What does it cost to align the spins of Au⁴⁰⁺?

Au⁴⁰⁺ (yttrium-like gold) has 39 electrons and a fixed nucleus, with H = Σᵢ(−½∇ᵢ² − 79/rᵢ) + W (continuum, nonrelativistic, atomic units), where W sums 1/rᵢⱼ over 741 pairs. Bound the lowest energy E(S) at total spin S = 1/2, 7/2, 13/2, 19/2, 23/2, 29/2, 37/2 and 39/2, and compare it with the ground state's, E₀.

Bounds, including those on the percentage cost of full polarization, are rounded outwards (lower ones down, upper ones up). Gaps and percentages come from the printed numbers.

The Hartree–Fock determinant [Kr] 4d³ ⁴F gives E₀ ≤ −16869. A multiplet of spin S or more has a component with 39/2 + S electrons up and 39/2 − S down, which fill levels separately. Without W, shell n holds n² of each at −3120.5/n²:

S | up, by shell | down, by shell | Σ 1/(2n²) | E(S) ≥
1/2 | 1 + 4 + 9 + 6 | 1 + 4 + 9 + 5 | 107/32 | −20869
7/2 | 1 + 4 + 9 + 9 | 1 + 4 + 9 + 2 | 107/32 | −20869
13/2 | 1 + 4 + 9 + 12 | 1 + 4 + 8 | 239/72 | −20717
19/2 | 1 + 4 + 9 + 15 | 1 + 4 + 5 | 935/288 | −20262
23/2 | 1 + 4 + 9 + 16 + 1 | 1 + 4 + 3 | 239/75 | −19888
29/2 | 1 + 4 + 9 + 16 + 4 | 1 + 4 | 77/25 | −19223
37/2 | 1 + 4 + 9 + 16 + 8 | 1 | 133/50 | −16602
39/2 | 1 + 4 + 9 + 16 + 9 | 0 | 109/50 | −13606

This already excludes S ≥ 37/2 for the ground state. Smearing the 39 electrons to Gaussians of width s lowers their repulsion, and their difference from a screening charge (charges q shaped like exp(−r²/a²)) has a positive Coulomb energy. Dropping that square gives Onsager's inequality W ≥ Σᵢu(rᵢ) − D, with u(r) = maxₛ[Σq erf(r/√(a² + s²))/r − 1/(√(2π)s)] and D = ΣΣqq′/√(π(a² + a′²)). That leaves independent electrons, whose lowest levels we add up. In −½∇² − 79/r + u with no condition on the spin, (q, a) = (1.6, 0.018), (6.2, 0.052), (16.8, 0.14), (14.3, 0.33) gives D ≤ 3742.21 and, per electron, the lower bounds 1s² −2778.45, 2s² −525.30, 2p⁶ −509.23, 3s² −174.49, 3p⁶ −166.90, 3d¹⁰ −152.63, 4s² −80.73, 4p⁶ −77.31, 4d³ −71.13, so E₀ ≥ −13378.27 − 3742.21 ≥ −17121.

Refitting the screening for each S, and taking a determinant of that spin, brackets each excitation energy:

S | determinant | E(S) ≤ | E(S) ≥ | E(S) − E₀
1/2 | [Kr] 4d³ | −16869 | −17121 | 0 to 252
7/2 | [Ar] 3d¹⁰ 4s² 4p⁴ 4d⁵ | −16858 | −17109 | 0 to 263
13/2 | [Ar] 3d⁹ 4s 4p³ 4d⁵ 4f³ | −16743 | −16988 | 0 to 378
19/2 | [Ar] 3d⁶ 4s 4p³ 4d⁵ 4f⁶ | −16480 | −16711 | 158 to 641
23/2 | [Ne] 3s² 3p⁵ 3d⁵ 4s 4p³ 4d⁵ 4f⁷ 5s | −16268 | −16489 | 380 to 853
29/2 | [Ne] 3s 3p³ 3d⁵ 4s 4p³ 4d⁵ 4f⁷ 5s 5p³ | −15882 | −16084 | 785 to 1239
37/2 | 1s² 2s 2p³ 3s 3p³ 3d⁵ 4s 4p³ 4d⁵ 4f⁷ 5s 5p³ 5d⁴ | −13884 | −14033 | 2836 to 3237
39/2 | 1s 2s 2p³ 3s 3p³ 3d⁵ 4s 4p³ 4d⁵ 4f⁷ 5s 5p³ 5d⁵ | −11080 | −11200 | 5669 to 6041

Here are the certificates for four of these rows. For S = 13/2, (q, a) = (1.6, 0.018), (6.2, 0.053), (15.7, 0.14), (15.3, 0.32) and D ≤ 3667.03 (the unrounded sum of self-energies near 56.7, 289, 702, 292 and cross terms near 200, 201, 86.2, 734, 330, 776). For S = 19/2, (q, a) = (1.7, 0.019), (6.1, 0.053), (13.4, 0.14), (17.8, 0.32) and D ≤ 3508.14 (the unrounded sum of self-energies near 60.7, 280, 512, 395 and cross terms near 208, 182, 107, 616, 378, 771). For S = 29/2, (q, a) = (2, 0.02), (7.6, 0.062), (12.2, 0.17), (16.8, 0.39) and D ≤ 3097.28 (the unrounded sum of self-energies near 79.8, 372, 349, 289 and cross terms near 263, 161, 97.1, 578, 365, 544). For S = 39/2, (q, a) = (1.8, 0.03), (6, 0.085), (16.4, 0.22), (14.7, 0.5) and D ≤ 2382.01 (the unrounded sum of self-energies near 43.1, 169, 488, 172 and cross terms near 135, 150, 59.6, 471, 196, 498). Lower bounds on the filled levels:

subshell | S = 13/2 | S = 19/2 | S = 29/2 | S = 39/2
1s | 1↑ 1↓ −2784.12 | 1↑ 1↓ −2793.19 | 1↑ 1↓ −2813.27 | 1↑ −2896.79
2s | 1↑ 1↓ −528.71 | 1↑ 1↓ −536.22 | 1↑ 1↓ −553.08 | 1↑ −594.76
2p | 3↑ 3↓ −513.04 | 3↑ 3↓ −520.91 | 3↑ 3↓ −538.52 | 3↑ −586.56
3s | 1↑ 1↓ −175.85 | 1↑ 1↓ −179.35 | 1↑ −190.22 | 1↑ −207.00
3p | 3↑ 3↓ −168.41 | 3↑ 3↓ −172.20 | 3↑ −183.62 | 3↑ −202.21
3d | 5↑ 4↓ −154.40 | 5↑ 1↓ −159.04 | 5↑ −171.72 | 5↑ −192.75
4s | 1↑ −81.18 | 1↑ −82.04 | 1↑ −87.11 | 1↑ −93.67
4p | 3↑ −77.80 | 3↑ −78.72 | 3↑ −83.96 | 3↑ −91.04
4d | 5↑ −71.64 | 5↑ −72.72 | 5↑ −78.35 | 5↑ −85.93
4f | 3↑ −63.93 | 6↑ −65.08 | 7↑ −71.41 | 7↑ −78.78
5s | empty | empty | 1↑ −49.13 | 1↑ −51.68
5p | empty | empty | 3↑ −47.55 | 3↑ −50.28
5d | empty | empty | empty | 5↑ −47.62

So E(13/2) ≥ −13320.23 − 3667.03 ≥ −16988, E(19/2) ≥ −13202.70 − 3508.14 ≥ −16711, E(29/2) ≥ −12985.89 − 3097.28 ≥ −16084 and E(39/2) ≥ −8817.13 − 2382.01 ≥ −11200. As −16711 > −16869, every ground state of Au⁴⁰⁺ has S ≤ 17/2. S = 13/2 is not excluded: its determinant is 126 above the best one, but its gap is 245. Between neighbouring rows the bounds prove E(13/2) < E(19/2), E(23/2) < E(29/2), E(29/2) < E(37/2) and E(37/2) < E(39/2).

Each gap, split by evaluating the steps in the determinant, against its exchange energy X (uncertified):

S | gap | smearing loss | dropped square | the rest | X | gap/X
1/2 | 252 | 111 | 138 | 3 | 267 | 0.94
7/2 | 251 | 110 | 138 | 3 | 269 | 0.93
13/2 | 245 | 107 | 135 | 3 | 269 | 0.91
19/2 | 231 | 101 | 128 | 2 | 264 | 0.88
23/2 | 221 | 96 | 123 | 2 | 260 | 0.85
29/2 | 202 | 87 | 113 | 2 | 256 | 0.79
37/2 | 149 | 62 | 86 | 1 | 232 | 0.64
39/2 | 120 | 44 | 74 | 2 | 213 | 0.56

From S = 1/2 to 39/2 the antiparallel pairs, which no Fermi hole keeps apart, go from 380 to 0, and the smearing loss from 42% to 21% of X. Full polarization costs between 33.6% and 35.3% of the total binding energy.